Three strictly correlated electrons in a super-Gaussian dot with a Gaussian core

In the continuous plane, three electrons have a density ρ that is the sum of a part ∝ exp(−r²), holding 1, and a part ∝ exp(−r³/8), holding 2. Pairs at distance d repel with w = 1/d. V is the least mean repulsion of any plan, a joint distribution of the 3 positions with density ρ.

Bounds on V and on integrals are rounded outwards (lower ones down, upper ones up), and percentages come from the printed numbers. The tangent's constant term is rounded down.

For a closed-form bound, project each position stereographically to a unit vector X in three dimensions, with r = 1.3 on the equator. Then 1/d = cc′/|X − X′| for c² = 2.6/(1.69 + r²). By its tangent in |X − X′|² near 1.7², 1/|X − X′| is at least 0.6787 + 0.2035 X·X′. The pair sums are squares of Σc and ΣcX less self-terms, and a mean square is at least the squared mean. With ∫ρc ≥ 2.709, ∫ρc² ≤ 2.568 and |∫ρcX| ≥ 0.57, this gives V ≥ ½[0.6787(2.709² − 2.568) + 0.2035(0.57² − 2.568)] ≥ 1.39.

Upper bounds. The mean number N(r) within r is 1, 2 at r = 0.907, 1.53. Cut ρ into 1200 thin annuli of equal weight, deal them into 400 equally likely configurations, optimize each one's angles and rotate it at random. Placing electrons at N(r) = t, 1 + t, 2 + t for 0 < t < 1 gives V ≤ 1.44901, the zigzag t, 2 − t, 2 + t gives 1.40434, and annealing the deal gives 1.39663 (2 s).

Lower bounds. Suppose w ≥ g = u(r) + u(r′) + Σ_{l≤L} K_l(r, r′) cos lθ at all radii and mutual angles θ, where each kernel K_l is positive semidefinite. Summed over all pairs and self-pairs, its term is a sum of squared multipole moments, which average at least those of ρ (zero for l > 0). So V ≥ 2∫ρu + ½∬ρρK₀ − ½Σ∫ρK_l(r, r). A semidefinite program finds g in 18 radial splines, and interval arithmetic checks it everywhere, lowering it slightly where needed. Gaps to the best plan are relative to its repulsion:
L | unknowns | V ≥ | gap | time | g at r = r′ = 1.2
0 | 171 | 1.25548 | 10% | 5 s | 0.417
1 | 342 | 1.39590 | 0.052% | 7 s | 0.563 + 0.164 cos θ
2 | 513 | no gain | 0.052% | 8 s | 0.563 + 0.163 cos θ
3 | 684 | no gain | 0.052% | 8 s | 0.563 + 0.163 cos θ
Terms of g under 0.0005 in size are left out.

So 1.39590 ≤ V ≤ 1.39663. What follows is uncertified.

The bound's derivative approximates the Kantorovich potential v = δV/δρ; a trap −v would balance the repulsion. The last three columns are averages over the best plan, for an electron at r and for the count within r:
r | N(r) | ρ | v − v(2.4) | r² × outward force | distance to nearest neighbour | count's variance
0.37 | 0.20 | 0.45 | 0.787 | 0.05 | 1.8 | 0.16
0.67 | 0.61 | 0.37 | 0.668 | 0.20 | 1.6 | 0.24
0.85 | 0.90 | 0.32 | 0.586 | 0.33 | 1.6 | 0.27
1 | 1.16 | 0.27 | 0.516 | 0.47 | 1.8 | 0.26
1.2 | 1.50 | 0.22 | 0.424 | 0.65 | 1.8 | 0.28
1.4 | 1.81 | 0.17 | 0.337 | 0.83 | 1.8 | 0.54
1.6 | 2.09 | 0.13 | 0.255 | 1.00 | 1.9 | 0.47
1.9 | 2.44 | 0.083 | 0.147 | 1.21 | 2.0 | 0.29
2.4 | 2.80 | 0.032 | 0 | 1.47 | 2.6 | 0.16

How closely the rounded series for g follow w at r = r′ = 1.2 (rounded and not yet lowered, they can slightly exceed it):
θ | w | L = 1 | L = 2
15° | 3.192 | 0.721 | 0.720
30° | 1.610 | 0.705 | 0.704
45° | 1.089 | 0.679 | 0.678
60° | 0.833 | 0.645 | 0.645
75° | 0.684 | 0.605 | 0.605
90° | 0.589 | 0.563 | 0.563
105° | 0.525 | 0.521 | 0.521
120° | 0.481 | 0.481 | 0.482
150° | 0.431 | 0.421 | 0.422
180° | 0.417 | 0.399 | 0.400

Each program's dual is a relaxed pair distribution. In any plan 3 + 2⟨Σ_{i<j} cos lθ⟩ is a mean square, but these distributions need to keep it nonnegative only for l ≤ L:
l | L = 1 | L = 2 | plan
1 | 0.2 | 0.2 | 0.1
2 | 0.3 | 0.3 | 0.3
3 | 8 | 8 | 7
4 | 0.5 | 0.4 | 1.8
5 | 1.9 | 1.9 | 1.0
6 | 6 | 6 | 5

Some of the plan's configurations, as radii and angles from the outermost, with their repulsion before rounding:
2.0 at 0°, 1.7 at 136°, 0.26 at 260°: repulsion 1.33
2.1 at 0°, 1.3 at 122°, 0.46 at 261°: repulsion 1.37
2.3 at 0°, 1.1 at 115°, 0.60 at 260°: repulsion 1.37
3.1 at 0°, 0.83 at 104°, 0.73 at 262°: repulsion 1.25
3.0 at 0°, 0.85 at 105°, 0.72 at 263°: repulsion 1.26